The lowest energy per electron in the attractive Hubbard model on the chain

Spin-½ electrons move on an infinite one-dimensional lattice. The bonds are j–(j+1). Each site has two bonds.

  H = −Σ_bonds t T_ij + Σ_sites U d_i,

with T_ij = Σ_σ (c†_iσ c_jσ + h.c.), n_i = n_i↑ + n_i↓ and d_i = n_i↑ n_i↓. Here t = 1 and U = −6. What is the least x = x_c for which H + xN ≥ 0 at every electron number N? Then −x_c is the infimum of the energy per electron.

Bounds are rounded outwards (lower ones down, upper ones up), and Lanczos's values of Δ up; a tiny safety margin can shift even round values. Percentages come from the printed bounds.

A lower bound on x_c. A pair of energy Δ shows that x_c ≥ −Δ/2. The one-electron band is ε = −2 cos k. Apply c†_i↑ c†_i↓, summed over the cells R with phase exp(ikR) at k = 0, to the empty lattice. Lanczos's recursion from this state has the diagonal elements −6, 0, 0, 0, 0 and squared couplings 8, 4, 4, 4. Two vectors give Δ = −3 − √(9 + 8) ≤ −7.1231, and further ones −7.2033, −7.2103 and −7.2110.
A larger basis has every configuration, up to translation, that H reaches in a few steps from a pair within one site. With 25 of them, the lowest Δ is about −7.211 at k = 0, −7.136 at π/6, −6.928 at π/3, −6.633 at π/2, −6.325 at 2π/3, −6.089 at 5π/6 and −6.000 at π. At k = 0 the proved bounds are:
steps | configurations | x_c is at least
1 | 3 | 3.5615
2 | 5 | 3.6016
3 | 7 | 3.6051
4 | 9 | 3.6055
Going on to 25 configurations adds nothing at this precision.
One electron at k = 0 has energy at most −2.0000, so x_c ≥ 2, which is no better.

An upper bound. Spread the terms of one cell of H + xN over equivalent places in a cluster operator h. The whole is then a positive sum of symmetric copies of h, so if the empty state is lowest in each, it is an exact ground state. The table has the least x for which this was proved, with each type of term's total shared equally and with the shares optimized.
row | sites | bonds | equal weights | optimized | excess over 3.6055 | seconds
(a) | 0 1 | 1 | 4.001 | 4.001 | 11% | <0.1
(b) | 0 1 2 | 2 | 3.928 | 3.733 | 3.5% | <0.1
(c) | 0 1 2 3 | 3 | 3.866 | 3.646 | 1.1% | <0.1
(d) | 0 1 2 3 4 | 4 | 3.820 | 3.619 | 0.37% | 0.1
(e) | 0 1 2 3 4 5 | 5 | 3.788 | 3.611 | 0.15% | 0.3
(f) | 0 1 2 3 4 5 6 | 6 | 3.763 | 3.608 | 0.069% | 0.8

Row (a), with sites numbered from 1 as listed, has bonds 12. At x = 4.01, take
  h = −T_12 − 6(d_1 + d_2)/2 + 4.01(n_1 + n_2)/2.
With 1, 2, … electrons the lowest levels are all positive: about 1.01, 0.01, 2.02, 2.02. So x_c ≤ 4.01. The table's 4.001 has a separate certificate, not shown, with less rounded coefficients.

Row (b) has bonds 12 23. At x = 3.74, take
  h = −(T_12 + T_23)/2 − 1.268(d_1 + d_3)/2 − 4.732 d_2 + 1.005(n_1 + n_3)/2 + 2.735 n_2.
The levels are all positive: about 0.30, 0.005, 0.38, 0.31, 1.37, 1.48. So x_c ≤ 3.74. The table's 3.733 has a separate certificate.

Row (c) has bonds 12 23 34. At x = 3.65, take
  h = −0.5(T_12 + T_34)/2 − 0.5 T_23 − 0.226(d_1 + d_4)/2 − 5.774(d_2 + d_3)/2 + 0.276(n_1 + n_4)/2 + 3.374(n_2 + n_3)/2.
The levels are all positive: about 0.08, 0.002, 0.09, 0.09, 0.34, 0.42, 1.20, 1.30. So x_c ≤ 3.65. The table's 3.646 has a separate certificate.

Row (d) has bonds 12 23 34 45. At x = 3.62, take
  h = −0.279(T_12 + T_45)/2 − 0.721(T_23 + T_34)/2 − 0.007(d_1 + d_5)/2 − 3.325(d_2 + d_4)/2 − 2.668 d_3 + 0.091(n_1 + n_5)/2 + 1.972(n_2 + n_4)/2 + 1.557 n_3.
The levels are all positive: about 0.02, 0.0005, 0.03, 0.03, 0.12, 0.16, 0.42, 0.49, 1.16, 1.24. So x_c ≤ 3.62. The table's 3.619 has a separate certificate.

Row (f) is best, and equal weights reach only 3.763. Result: 3.6055 ≤ x_c ≤ 3.608. So no larger complex can lie more than 0.0025 per electron below the best of the trial states. The upper bound comes from row (f), by a separate certificate that is not shown.